Bounds on the inversion barrier of SiH₂F⁻

SiH₂F⁻ has the mirror plane yz, with z pointing from Si to F and the SiH₂ bisector tilted by ω from −z towards +y. The geometries, and the symmetries whose lowest states are wanted, are (each labelled in its own group):
ω | Si–H | Si–F | ∠HSiH | state | configuration
0° | 1.47 Å | 1.71 Å | 130° | ¹A₁ in C₂v | 5a₁² 6a₁² 2b₁² 2b₂² 7a₁² 3b₁² 3b₂²
20° | 1.49 Å | 1.70 Å | 120° | ¹A′ in Cs | 6a′² 7a′² 8a′² 2a″² 9a′² 3a″² 10a′²
78° | 1.58 Å | 1.72 Å | 90° | ¹A′ in Cs | 6a′² 7a′² 8a′² 2a″² 9a′² 3a″² 10a′²

At each geometry Ĥ is the Coulomb Hamiltonian of 14 electrons (12 more are frozen) in 10 orbitals: the highest occupied orbitals of restricted Hartree–Fock in aug-cc-pVDZ, and the virtual combinations that complete the STO-3G space by largest overlap. Its rounded integrals define a finite-basis problem, not the continuum one. Bound the energy differences, in mEh, from k Lanczos steps on each Hartree–Fock (HF) determinant. Bounds are rounded outwards. Widths are taken from the printed bounds; other table entries, intermediate steps and diagnostics use unrounded values.

As exceptions, Ritz differences, bounds on differences and percentages based on them come from bounds that are already rounded. The percentage after “at least” is rounded down.

Count each spectrum from its own HF energy (−389.571 Eh at 78°), so that the first Lanczos element is a₁ = 0. Later diagonal elements are a_k, and off-diagonal ones b_k. β is the second level rounded down, proved by an untimed Cholesky factorization of the whole matrix with its lowest state lifted. Percentages are the largest uncertified weights of excitations.
ω | HF energy | states | second level | β | largest part of b₁² | b₁ | a₂ | b₂
0° | 73.57892 | 1338 | 83% 3b₂² → 8a₁² | 443 | 12% 7a₁ 3b₁ → 8a₁ 4b₁ | 238.48 | 1616.53 | 729.84
20° | 65.00418 | 2528 | 95% 10a′ → 11a′ | 190 | 10% 9a′ 3a″ → 11a′ 4a″ | 238.58 | 1619.81 | 749.47
78° | 0 | 2528 | 93% 10a′ → 11a′ | 347 | 9.2% 9a′ 3a″ → 4a″ 12a′ | 228.68 | 1622.21 | 756.45

The lowest Ritz value U is an upper bound, and Temple's U − σ²/(β − U) a lower one. Lehmann's, the best from the same moments, is the lowest level after adding the diagonal element that makes β an eigenvalue. Take k = 2. At 78°, U = 1622.21/2 − √(1622.21²/4 + 228.68²) ≈ −31.62, with the residual σ = 756.45×31.62/√(228.68² + 31.62²) = 103.61, so Temple gives −31.62 − 103.61²/378.62 ≈ −60.0. Lehmann's extra element is 347 + 756.45²/(1622.21 − 347 + 228.68²/347) = 748.3, which gives −54.3. At 0°, U = 1616.53/2 − √(1616.53²/4 + 238.48²) ≈ −34.45, with the residual σ = 729.84×34.45/√(238.48² + 34.45²) = 104.35, so Temple gives −34.45 − 104.35²/477.45 ≈ −57.3. Lehmann's extra element is 443 + 729.84²/(1616.53 − 443 + 238.48²/443) = 852.1, which gives −52.7.

To enclose the difference between 0° and 78° (uncertified, 70.41), start from that of the HF energies, add a bound on the first one's correlation energy, and subtract the opposite bound on the second's. The correlation energies shown use Lehmann's bound:
k | ms | correlation, 78° | correlation, 0° | Ritz difference (no bound) | Temple | Lehmann | width/difference
1 | 6 | [−150.8, 0] | [−128.4, 0] | 73.6 | [−54.9, 224.4] | [−54.9, 224.4] | 4.0
2 | 12 | [−54.3, −31.6] | [−52.7, −34.4] | 70.8 | [47.8, 99.2] | [52.4, 93.5] | 0.58
3 | 17 | [−40.2, −35.7] | [−42.3, −38.7] | 70.58 | [65.7, 76.6] | [66.9, 75.1] | 0.12
4 | 22 | [−37.8, −36.3] | [−40.6, −39.4] | 70.48 | [68.5, 72.9] | [69.2, 72.0] | 0.040
6 | 30 | [−36.89, −36.65] | [−39.97, −39.80] | 70.43 | [70.07, 70.88] | [70.25, 70.67] | 0.0060
8 | 36 | [−36.750, −36.703] | [−39.903, −39.862] | 70.42 | [70.289, 70.522] | [70.378, 70.467] | 0.0013

Against the uncertified −36.72 and −39.88, the printed upper bounds at k = 4 are off by 0.42 and 0.48, which cancel to 0.06 in their difference. In the enclosure they add, along with Lehmann's 1.08 and 0.72, to 2.7 before its own rounding. The first row to prove that 0° lies above 78° is k = 2. Correlation within this space lowers the difference by at least 4.2%.

ω | largest weights (uncertified) | correlation, k = 8 | above 78° | kJ/mol | CCSD(T), kJ/mol
0° | 97% RHF | [−39.903, −39.862] | [70.378, 70.467] | [184.77, 185.02] | 172.4
20° | 97% RHF | [−40.16, −40.03] | [61.547, 61.725] | [161.59, 162.06] | 155.3
78° | 97% RHF | [−36.750, −36.703] | 0 | 0 | 0

No other symmetry of the same spin in this space falls below these bounds. So in this model any path from 78° through the 0° geometry climbs at least 184.77 kJ/mol; other paths are not bounded. The last column, uncertified, correlates the valence electrons in all of aug-cc-pVDZ. It puts 0° 6.8% below the middle of its interval, an effect of the small space that the bounds do not cover.